Contact forces on a line: energy bounds for AABB and AAABB with masses 1 : 6

Particles on a continuous line, at zero total momentum, have H = Σpᵢ²/2mᵢ − Σgᵢⱼ δ(xᵢ − xⱼ), with ħ = 1, masses m_A = 1 and m_B = 6, and couplings g_AA = 0, g_AB = 4 and g_BB = 1. Like particles are bosons. Bound the bottom E of the spectrum of AABB and AAABB, and test its stability.

Bounds given as decimals are rounded outwards (lower ones down, upper ones up), and decimal values of ε down. Percentages come from the printed numbers.

Pairs. If the kinetic energy is shared out as Σaᵢⱼpᵢⱼ², with pᵢⱼ conjugate to xᵢ − xⱼ, each attractive pair contributes at least −g²/4a. With μ the reduced mass, the naive a = 1/[2μ(N − 1)], for N particles, drops the pairs' overall motion, and Hall and Post's a = (mᵢ + mⱼ)/(2μΣm) does not. Their optimized version also mixes spectators' momenta into each pᵢⱼ (particles are numbered alphabetically). Percentages are gaps to the best upper bound, relative to its size.
For AABB, the attractive pairs AB and BB get a = (7/36, 1/18) and E ≥ 4 × (−144/7) − 9/2 = −1215/14 (106%), or a = (7/24, 1/7) and E ≥ 4 × (−96/7) − 7/4 = −1585/28 (34%). With p₁₃ = (p₁ − p₃)/2 − (1/3)p₂ − (19/81)p₄ and p₃₄ = (p₃ − p₄)/2, the shares can be a = (0.35909, 0.065467), rounded down, and E ≥ −48.38 (15%).
For AAABB, the attractive pairs AB and BB get a = (7/48, 1/24) and E ≥ 6 × (−192/7) − 6 = −1194/7 (165%), or a = (49/180, 2/15) and E ≥ 6 × (−720/49) − 15/8 ≥ −90.04 (40%). With p₁₄ = (p₁ − p₄)/2 − (13/37)(p₂ + p₃) − (10/37)p₅ and p₄₅ = (p₄ − p₅)/2, the shares can be a = (0.34429, 0.057642), rounded down, and E ≥ −74.05 (15%).

Orderings. Cut space into the orderings of the particles, and split each contact's g into shares y and y′ for the two orderings that meet there. In one ordering, give the particles numbers u that step up by y from left to right. Completing the squares |∂ᵢΨ + 2mᵢuᵢΨ|², with Σmu shifted to 0, absorbs those shares and leaves the energy ε = −2[Σmu² − (Σmu)²/Σm], so E ≥ min ε. One choice is y = g/2. Another is Barta's, 2mᵢuᵢ = −∂ᵢ ln ψ for ψ = exp(−Σκᵢⱼ|xᵢ − xⱼ|) with κ = μg, and then ε is ψ's local energy. Mirror images are counted together.
For AABB, κ = 0 (AA), 24/7 (AB) and 3 (BB).
ordering | ε for y = g/2 | 2mu from ψ | its ε
AABB | −132/7 | −48/7, −48/7, 27/7, 69/7 | −789/14
ABAB | −880/7 | −48/7, −3, 0, 69/7 | −453/14
ABBA | −87/4 | −48/7, −3, 3, 48/7 | −4755/98
BAAB | −96 | −69/7, 0, 0, 69/7 | −1587/98
Halving is limited by ABAB, where u = (0, 2, 4, 6) and E ≥ −2[256 − 52²/14] = −880/7 (198%). Barta's choice is limited by AABB, and gives E ≥ −789/14 (34%).
For AAABB, κ = 0 (AA), 24/7 (AB) and 3 (BB).
ordering | ε for y = g/2 | 2mu from ψ | its ε
AAABB | −129/5 | −48/7, −48/7, −48/7, 51/7, 93/7 | −8787/98
AABAB | −2272/15 | −48/7, −48/7, 3/7, 0, 93/7 | −6051/98
AABBA | −156/5 | −48/7, −48/7, 3/7, 45/7, 48/7 | −7251/98
ABAAB | −1888/15 | −48/7, −45/7, 0, 0, 93/7 | −4083/98
ABABA | −160 | −48/7, −45/7, 0, 45/7, 48/7 | −5283/98
BAAAB | −96 | −93/7, 0, 0, 0, 93/7 | −2883/98
Halving is limited by ABABA, where u = (0, 2, 4, 6, 8) and E ≥ −2[320 − 60²/15] = −160 (149%). Barta's choice is limited by AAABB, and gives E ≥ −8787/98 (40%).

Best shares. Maximizing min ε, with y + y′ ≥ g at each contact, is a convex problem, whose solution is rounded here. The last column compares its multipliers with the orderings' probabilities in the best one-term trial state, each rounded so that they add up to 1. For AABB:
ordering | y | ε | probability
AABB | 0, 3.23, 0.5 | −43.03 | 0.343 / 0.296
ABAB | 2.66, 0.77, 1.03 | −42.88 | 0.287 / 0.321
ABBA | 2.97, 0.5, 2.97 | −42.98 | 0.311 / 0.296
BAAB | 1.34, 0, 1.34 | −43.10 | 0.059 / 0.087
So E ≥ −43.10, and with six decimals in y, E ≥ −42.97 (2.0%, 0.06 s).
For AAABB:
ordering | y | ε | probability
AAABB | 0, 0, 3.39, 0.5 | −65.10 | 0.160 / 0.129
AABAB | 0, 2.83, 0.61, 1.13 | −65.24 | 0.163 / 0.164
AABBA | 0, 3.14, 0.5, 2.87 | −65.16 | 0.403 / 0.372
ABAAB | 2.35, 1.17, 0, 1.42 | −64.87 | 0.108 / 0.142
ABABA | 2.58, 0.86, 0.86, 2.58 | −65.09 | 0.147 / 0.162
BAAAB | 1.65, 0, 0, 1.65 | −65.34 | 0.019 / 0.031
So E ≥ −65.34, and with six decimals in y, E ≥ −65.12 (1.4%, 0.03 s).

Upper bounds. The state exp(−Σ c × gap between neighbours) is continuous if each rate c depends only on the two groups that the gap separates, and an ordering then has weight Π1/c, as does its mirror image.
For AABB, ψ has c = 48/7 (A|ABB), 69/7 (B|AAB), 96/7 (AA|BB) and 69/7 (AB|AB), and the weighted mean of its ε gives E ≤ −40.70. Rates (6.5, 12, 13, 12) give −41.77, and a sum of six such terms gives −42.14 (0.8 s).
For AAABB, ψ has c = 48/7 (A|AABB), 93/7 (B|AAAB), 96/7 (AA|ABB), 93/7 (AB|AAB) and 144/7 (BB|AAA), and the weighted mean of its ε gives E ≤ −62.52. Rates (6.6, 15, 13, 15, 19) give −63.84, and a sum of six such terms gives −64.25 (1 s).

Result. The same method bounds the fragments, whose energies are the break-up thresholds. For AABB, −42.97 ≤ E ≤ −42.14. The thresholds obey E(ABB) ≥ −21.62, E(AAB) ≥ −13.79, E(AB) + E(AB) ≥ −13.72 and E(BB) + E(AA) ≥ −1.50, so AABB is stable by at least 20. For AAABB, −65.12 ≤ E ≤ −64.25. The thresholds obey E(AABB) ≥ −42.97, E(ABB) + E(AA) ≥ −21.62, E(AAAB) ≥ −20.78 and E(AAB) + E(AB) ≥ −20.65, and the rest are no lower than the last, so AAABB is stable by at least 21.